Frustrating spins 1/2 on a 12-site fragment of the kagome lattice

All 12 sites have spin s = 1/2. H = Σ J Sᵢ·Sⱼ over 16 bonds:
J = 1 on 1–3, 2–3, 3–7, 4–9, 5–6, 6–7, 6–10, 7–8, 8–9, 8–11, 11–12
J = x on 1–2, 3–6, 4–8, 5–10, 7–11
As x rises from 0, bound the first point x* at which the ground state's total spin changes.

Bounds are rounded outwards (lower ones down, upper ones up), and the intercepts and slopes of the states' lines are rounded up. Percentages come from the printed bounds.

Write H = A + xB. For x ≤ 0, Lieb–Mattis applies to the sublattices {1,2,5,7,9,10,11} and {3,4,6,8,12}, of spins 7×1/2 = 7/2 and 5×1/2 = 5/2, so S = 1. Let E be the lowest energy with S = 1, and F that of the other 6 sectors. Certified diagonalization (<0.1 s) gives, at x = 0:
S | multiplets | energy ≥ | slope ⟨B⟩ ≤
0 | 132 | −4.652 | 0.823
1 | 297 | −4.731 | 0.937
2 | 275 | −4.357 | 0.912
3 | 154 | −3.327 | 0.884
4 | 54 | −1.635 | 1.035
The 2 sectors left out have energy ≥ 0.228.

Split B into solvable pieces:
  S₁·S₂ ≥ −(1/2)×(1/2 + 1) = −0.75; likewise S₅·S₁₀
  S₃·S₆ ≥ −(1/2)×(1/2 + 1) = −0.75
  S₄·S₈ ≥ −(1/2)×(1/2 + 1) = −0.75
  S₇·S₁₁ ≥ −(1/2)×(1/2 + 1) = −0.75
So B ≥ −2×0.75 − 0.75 − 0.75 − 0.75 = −3.75. By Weyl, F ≥ −4.652 − 3.75x while E's state at x = 0 gives E ≤ −4.73 + 0.937x, so x* ≥ 0.078/4.687 ≥ 0.0166.

E and F are concave, so they lie above their chords and below their states' lines ⟨A⟩ + x⟨B⟩. The spin holds while one of E's lines is under F's chords, and has changed once one of F's lines is under E's chords. A coarse scan first finds the spin changed at x = 1, so start there.
x = 1: E ≥ −4.182 with line −3.496 − 0.684x, and F ≥ −4.501 (S = 0) with line −2.249 − 2.249x.
  −4.73 + 0.937x minus F's chord is −0.078 at 0 and 0.708 at 1, so x* ≥ 1×0.078/0.786 ≥ 0.099.
  −2.249 − 2.249x minus E's chord is 2.482 at 0 and −0.316 at 1, so x* ≤ 1×2.482/2.798 ≤ 0.89.
x = 0.5: E ≥ −4.299 with line −4.687 + 0.779x, and F ≥ −4.28 (S = 0) with line −4.605 + 0.652x.
  [0, 0.5] is safe: at worst, at 0.5, −4.297 < −4.280.
  −4.687 + 0.779x minus F's chord is −0.0175 at 0.5 and 0.593 at 1, so x* ≥ 0.5 + 0.5×0.0175/0.6105 ≥ 0.51.
  −2.249 − 2.249x minus E's chord is 0.9255 at 0.5 and −0.316 at 1, so x* ≤ 0.5 + 0.5×0.9255/1.2415 ≤ 0.88.
x = 0.7: E ≥ −4.152 with line −4.628 + 0.681x, and F ≥ −4.159 (S = 0) with line −4.544 + 0.552x.
  −4.687 + 0.779x minus F's chord is −0.0175 at 0.5 and 0.0173 at 0.7, so x* ≥ 0.5 + 0.2×0.0175/0.0348 ≥ 0.600.
  −4.544 + 0.552x minus E's chord is 0.031 at 0.5 and −0.0056 at 0.7, so x* ≤ 0.5 + 0.2×0.031/0.0366 ≤ 0.670.
x = 0.65: E ≥ −4.187 with line −4.646 + 0.708x, and F ≥ −4.188 (S = 0) with line −4.563 + 0.58x.
  −4.646 + 0.708x minus F's chord is −0.012 at 0.5 and 0.0022 at 0.65, so x* ≥ 0.5 + 0.15×0.012/0.0142 ≥ 0.626.
  −4.563 + 0.58x minus E's chord is 0.001 at 0.65 and −0.005 at 0.7, so x* ≤ 0.65 + 0.05×0.001/0.006 ≤ 0.659.
x = 0.64: E ≥ −4.1938 with line −4.6499 + 0.7129x, and F ≥ −4.193 (S = 0) with line −4.5669 + 0.5845x.
  [0.5, 0.64] is safe: at worst, at 0.64, −4.1936 < −4.1930.
  −4.6499 + 0.7129x minus F's chord is −0.000644 at 0.64 and 0.001485 at 0.65, so x* ≥ 0.64 + 0.01×0.000644/0.002129 ≥ 0.6430.
  −4.5669 + 0.5845x minus E's chord is 0.000025 at 0.65 and −0.00575 at 0.7, so x* ≤ 0.65 + 0.05×0.000025/0.005775 ≤ 0.6503.
x = 0.645: E ≥ −4.1903 with line −4.6483 + 0.7103x, and F ≥ −4.19 (S = 0) with line −4.5652 + 0.5819x.
  [0.64, 0.645] is safe: at worst, at 0.645, −4.1901 < −4.1900.
  −4.6483 + 0.7103x minus F's chord is −0.0001565 at 0.645 and 0.001395 at 0.65, so x* ≥ 0.645 + 0.005×0.0001565/0.0015515 ≥ 0.6455.
x = 0.648: E ≥ −4.1881 with line −4.6472 + 0.7087x, and F ≥ −4.1883 (S = 0) with line −4.5642 + 0.5803x.
  −4.6483 + 0.7103x minus F's chord is −0.0001565 at 0.645 and 0.0002744 at 0.648, so x* ≥ 0.645 + 0.003×0.0001565/0.0004309 ≥ 0.6460.
  −4.5642 + 0.5803x minus E's chord is 0.0003935 at 0.645 and −0.0000656 at 0.648, so x* ≤ 0.645 + 0.003×0.0003935/0.0004591 ≤ 0.6476.

So 0.6460 ≤ x* ≤ 0.6476. The width is 0.25% of the lower end, and Weyl's bound reached 2.6% of that end. To first order in x, S = 0 would cross at (−4.652 + 4.731)/(0.937 − 0.823) ≈ 0.693. Classical spins start to cant near 0.500. Further diagonalization finds a ground state with S = 0 at x = 0.649, 1, 1.5, 2, 3, 5 and 10.